Proving the ground-state spin of a dimer of σ-, π- and δ-bonded ions with 14 electrons as the crystal field varies

The cluster has eight orbitals and 14 electrons, with model parameters in eV:
- ion A: orbitals σ, π, π′ and δ at ε = 0; U = 2.5, J = 0.5
- ion B: orbitals σ, π, π′ and δ at ε = −0.5; U = 2.5, J = 0.5
Each atom has Σ εᵢnᵢ + U Σ nᵢ↑nᵢ↓, plus Kanamori's (U − 5J/2)nᵢnⱼ − 2J Sᵢ·Sⱼ + J(c†ᵢ↑c†ᵢ↓cⱼ↓cⱼ↑ + h.c.) for each pair of its orbitals. The hopping −t Σσ (c†ᵢσ cⱼσ + h.c.) has t = 1.2 for A(σ)–B(σ); t = 0.6 for A(π)–B(π) and A(π′)–B(π′); t = 0.15 for A(δ)–B(δ).

Let H(λ) be this Hamiltonian with λ eV added to the levels of A(π′) and B(π′). E(S) is the finite model's lowest energy with 14 electrons and total spin S. Which spin is lowest at each point of 0 ≤ λ ≤ 1.5?

Lower bounds are rounded down (after a tiny safety margin that can shift even round values), intervals where the spin is proved are rounded inwards, and those that contain a crossing outwards. Percentages come from the printed intervals.

Values on a grid prove nothing in between, but each E is a minimum of functions linear in λ, and so is concave. It therefore lies above the chord through any two lower bounds, between their points, and below the straight line ⟨H(λ)⟩ of any one trial state, whose slope is that state's occupation of the raised orbitals. The lower bounds below come from verified Cholesky factorizations (the numbers of multiplets are 36 for S = 0 and 28 for S = 1; 0.06 s in all), and the lines from the lowest state at each point, rounded upwards.

λ | E(0) ≥ | line above E(0) | E(1) ≥ | line above E(1)
0 | 54.9758 | 54.9759 + 3.9843λ | 55.0885 | 55.0886 + 3.0001λ
0.12 | 55.4535 | 54.9766 + 3.9752λ | 55.4485 | 55.0886 + 3.0001λ
0.5 | 56.9018 | 55.3968 + 3.0102λ | 56.5885 | 55.0886 + 3.0001λ
0.888 | 57.7533 | 55.9515 + 2.0292λ | 57.7525 | 55.0886 + 3.0001λ
0.9 | 57.7776 | 55.9527 + 2.0279λ | 57.7885 | 55.0886 + 3.0001λ
1.5 | 58.9863 | 55.9739 + 2.0083λ | 59.4999 | 56.5001 + 2.0001λ

The lines above E(0) from λ = 0.9 and 1.5 meet at λ ≈ 1.08163, at a height of 58.1461. The rival chord, under E(1), is at 58.3066 there and clears both ends too, so S = 0 on that whole interval. Between λ = 0 and 0.12, the chord under E(1) minus the line 54.9759 + 3.9843λ above E(0) goes from 0.1126 to −0.005516, which gives S = 0 from 0 up to 0.114. Between λ = 0.12 and 0, the chord under E(0) minus the line 55.0886 + 3.0001λ above E(1) goes from 0.004888 to −0.1128, which gives S = 1 from 0.12 down to 0.11502. The points were chosen one at a time, each near the middle of a long stretch that was still open. Using every interval's chords and the lines from its two ends, they decide this much:

point added | proved | share of the range left open
0 and 1.5 | S = 0 on (0, 0.1) and (0.95, 1.5) | 57%
0.5 | S = 0 on (0, 0.114) and (0.932, 1.5); S = 1 on (0.133, 0.842) | 7.3%
0.9 | S = 0 on (0, 0.114) and (0.89, 1.5); S = 1 on (0.133, 0.886) | 1.5%
0.12 | S = 0 on (0, 0.1147) and (0.8891, 1.5); S = 1 on (0.1151, 0.8863) | 0.21%
0.888 | S = 0 on (0, 0.11474) and (0.88896, 1.5); S = 1 on (0.11502, 0.88862) | 0.041%

The singlet and the triplet cross somewhere in 0.11474 ≤ λ ≤ 0.11502. At λ = 0.12 their lines' slopes are 3.9752 and 3.0001, so raising λ favours the triplet. The triplet and the singlet cross somewhere in 0.88862 ≤ λ ≤ 0.88896. At λ = 0.888 their lines' slopes are 3.0001 and 2.0292, so raising λ favours the singlet.